Cutting [3]rhombene into fragments: lower bounds in the Hubbard model

The molecule is C₃₀H₁₄, with the SMILES c1cc2cc3ccc4cc5cccc6cc7ccc8cc(c1)c2c1c3c4c(c56)c7c81. Its 30 carbons, numbered in that order, have one π orbital each, and the 38 bonds are 1–2–…–22, 23–24–25–26–27–28, 29–30, 1–22, 3–23, 5–25, 8–26, 10–28, 14–28, 16–29, 19–30, 21–23, 24–30 and 27–29. The Hamiltonian is H = −t Σ hᵢⱼ + U Σ nᵢ↑nᵢ↓, where hᵢⱼ = Σσ (c†ᵢσ cⱼσ + h.c.) hops along a bond. Here t = 1 and U = 12, so energies are in units of t.

We bound E₀, the lowest energy of this finite lattice model with 30 π electrons, using interacting pieces of at most six atoms.

Bounds are rounded outwards (lower ones down, upper ones up, after a tiny safety margin that can shift even round values). Gaps and percentages come from the printed numbers.

From above, the best determinant found, which breaks spin symmetry with |n↑ − n↓| up to 0.97, gives −6.263 and a matrix-product state of bond dimension 300 gives E₀ ≤ −7.907, with a hopping energy of −15.4. For a lower bound, put xᵢ = nᵢ − 1 and qᵢ = xᵢ²/2. Since Σxᵢ = 0, the on-site terms equal 12Σqᵢ. If H is cut into pieces, E₀ is at least the sum of their lowest eigenvalues, each taken over all electron numbers N and spins S (Anderson's bound).

Start with the hexagons. Each term is shared equally among those of the nine pieces that contain it. Like pieces share a row.

piece | how many | N, S | energy ≥
−(h₁₂ + h₁,₂₂ + h₂₃ + h₂₁,₂₂) − (1/2)(h₃,₂₃ + h₂₁,₂₃) + 12(q₁ + q₂ + q₂₂) + 6(q₃ + q₂₁) + 4q₂₃ | 2 | 6, 0 | −1.369
−(h₃₄ + h₄₅) − (1/2)(h₃,₂₃ + h₅,₂₅ + h₂₃,₂₄ + h₂₄,₂₅) + 6(q₃ + q₅) + 12q₄ + 4(q₂₃ + q₂₄ + q₂₅) | 4 | 6, 0 | −1.241
−(h₅₆ + h₆₇ + h₇₈) − (1/2)(h₅,₂₅ + h₈,₂₆ + h₂₅,₂₆) + 6(q₅ + q₈) + 12(q₆ + q₇) + 4(q₂₅ + q₂₆) | 2 | 6, 0 | −1.336
−(1/2)(h₂₄,₂₅ + h₂₄,₃₀ + h₂₅,₂₆ + h₂₆,₂₇ + h₂₇,₂₉ + h₂₉,₃₀) + 4(q₂₄ + q₂₅ + q₂₆ + q₂₇ + q₂₉ + q₃₀) | 1 | 6, 0 | −1.025

So E₀ ≥ −2×1.369 − 4×1.241 − 2×1.336 − 1.025 = −11.399. The pieces' ground states disagree: ⟨h₂₅,₂₆⟩ is 0.65 in {24, 25, 26, 27, 29, 30} but 0.82 in {5, 6, 7, 8, 25, 26} (the symmetry-averaged trial state has 0.37). Moving a little of a term to the piece where it contributes the higher energy raises the sum.

The next table tunes the shares, then adds a free-electron piece that spans the whole graph (its minimum is −Σ|one-electron levels|), and then lets overlapping pieces trade terms Sᵢ·Sⱼ, xᵢxⱼ and longer hops that cancel in the sum.

pieces | how many | atoms in each | equal | tuned | free piece | trades | gap/hopping energy | seconds
bonds | 38 | 2 | −28.12 | −27.80 | −26.70 | −26.70 | 122% | 1.8
stars (an atom and its neighbours) | 30 | 3–4 | −14.56 | −10.33 | −10.33 | −10.18 | 15% | 3.3
connected triples | 62 | 3 | −16.87 | −13.45 | −13.45 | −13.42 | 36% | 6.0
hexagons | 9 | 6 | −11.40 | −11.28 | −11.28 | −11.27 | 22% | 9.6
connected sets of four | 118 | 4 | −15.95 | −10.08 | −10.08 | −9.67 | 11% | 54
bonds with all their neighbours | 38 | 4–6 | −13.53 | −9.29 | −9.29 | −8.98 | 7.0% | 62

For the bonds with all their neighbours, the three steps remove 75%, 0% and 6% of the equal shares' gap. The stars end above the hexagons, although the latter have up to six atoms.

Here is a whole certificate on the bonds with all their neighbours, with the shares from the column “tuned” rounded. Copies are images under the symmetries of H. A piece's slack is its mean in the symmetry-averaged trial state less its bound.

piece | copies | N, S | energy ≥ | slack
−0.2h₁₂ − 0.37h₂₃ − 0.19h₃₄ − 0.16h₃,₂₃ + 0.13q₁ + 4.78q₂ + 3.64q₃ + 0.46q₄ + 0.02q₂₃ | 4 | 5, 1/2 | −0.227 | 0.030
−0.52h₁₂ − 0.28h₁,₂₂ − 0.24h₂₃ + 5.87q₁ + 6.03q₂ − 0.06q₃ + 0.4q₂₂ | 4 | 4, 0 | −0.268 | 0.026
−0.33h₂₃ − 0.64h₃₄ − 0.31h₃,₂₃ − 0.3h₄₅ + 0.69q₂ + 6.74q₃ + 7.51q₄ − 0.09q₅ + 0.33q₂₃ | 4 | 5, 1/2 | −0.388 | 0.055
−0.06h₂₃ − 0.07(h₃₄ + h₂₁,₂₃ + h₂₃,₂₄) − 0.14h₃,₂₃ + 0.1q₂ + 1.43q₃ + 0.12q₄ + 0.04(q₂₁ + q₂₄) + 1.64q₂₃ | 4 | 6, 0 | −0.100 | 0.018
−0.1h₃₄ − 0.23h₄₅ − 0.11(h₅₆ + h₅,₂₅) − 0.03q₃ + 2.64q₄ + 2.42q₅ + 0.2q₆ + 0.12q₂₅ | 4 | 4, 1 or 6, 1 | −0.135 | 0.021
−0.32(h₃,₂₃ + h₂₁,₂₃) − 0.64h₂₃,₂₄ − 0.28(h₂₄,₂₅ + h₂₄,₃₀) + 0.24(q₃ + q₂₁) + 7.84q₂₃ + 6.38q₂₄ + 0.25(q₂₅ + q₃₀) | 2 | 6, 0 | −0.439 | 0.083
−0.46h₄₅ − 0.88h₅₆ − 0.39h₅,₂₅ − 0.5h₆₇ + 1.24q₄ + 9.02q₅ + 11.25q₆ + 0.51q₇ − 0.06q₂₅ | 4 | 4, 0 or 6, 0 | −0.550 | 0.072
−0.01(h₄₅ + h₅₆ + h₂₄,₂₅ + h₂₅,₂₆) − 0.03h₅,₂₅ + 0.03q₄ + 0.28q₅ + 0.01(q₆ + q₂₄ + q₂₆) + 0.3q₂₅ | 4 | 6, 0 | −0.017 | 0.005
0.03(q₆ + q₇) | 2 | 2, 0 or 2, 1 | −0.001 | 0.002
−0.35(h₅,₂₅ + h₈,₂₆ + h₂₄,₂₅ + h₂₆,₂₇) − 0.74h₂₅,₂₆ + 0.28(q₅ + q₈) + 0.27(q₂₄ + q₂₇) + 8.33(q₂₅ + q₂₆) | 2 | 6, 0 | −0.508 | 0.106
−0.12(h₅,₂₅ + h₂₅,₂₆) − 0.11(h₂₃,₂₄ + h₂₄,₃₀) − 0.25h₂₄,₂₅ + 0.09(q₅ + q₂₃ + q₂₆) + 2.49q₂₄ + 2.86q₂₅ + 0.1q₃₀ | 4 | 6, 0 | −0.174 | 0.034

So E₀ ≥ −4×0.227 − 4×0.268 − 4×0.388 − 4×0.100 − 4×0.135 − 2×0.439 − 4×0.550 − 4×0.017 − 2×0.001 − 2×0.508 − 4×0.174 = −9.332. The slacks of all copies add up to 1.426, which is this certificate's gap up to rounding, and 20% of that lies in the piece on {4, 5, 6, 7, 25} and its images. The best entry in the table of all the cuts gives −8.98 ≤ E₀ ≤ −7.907.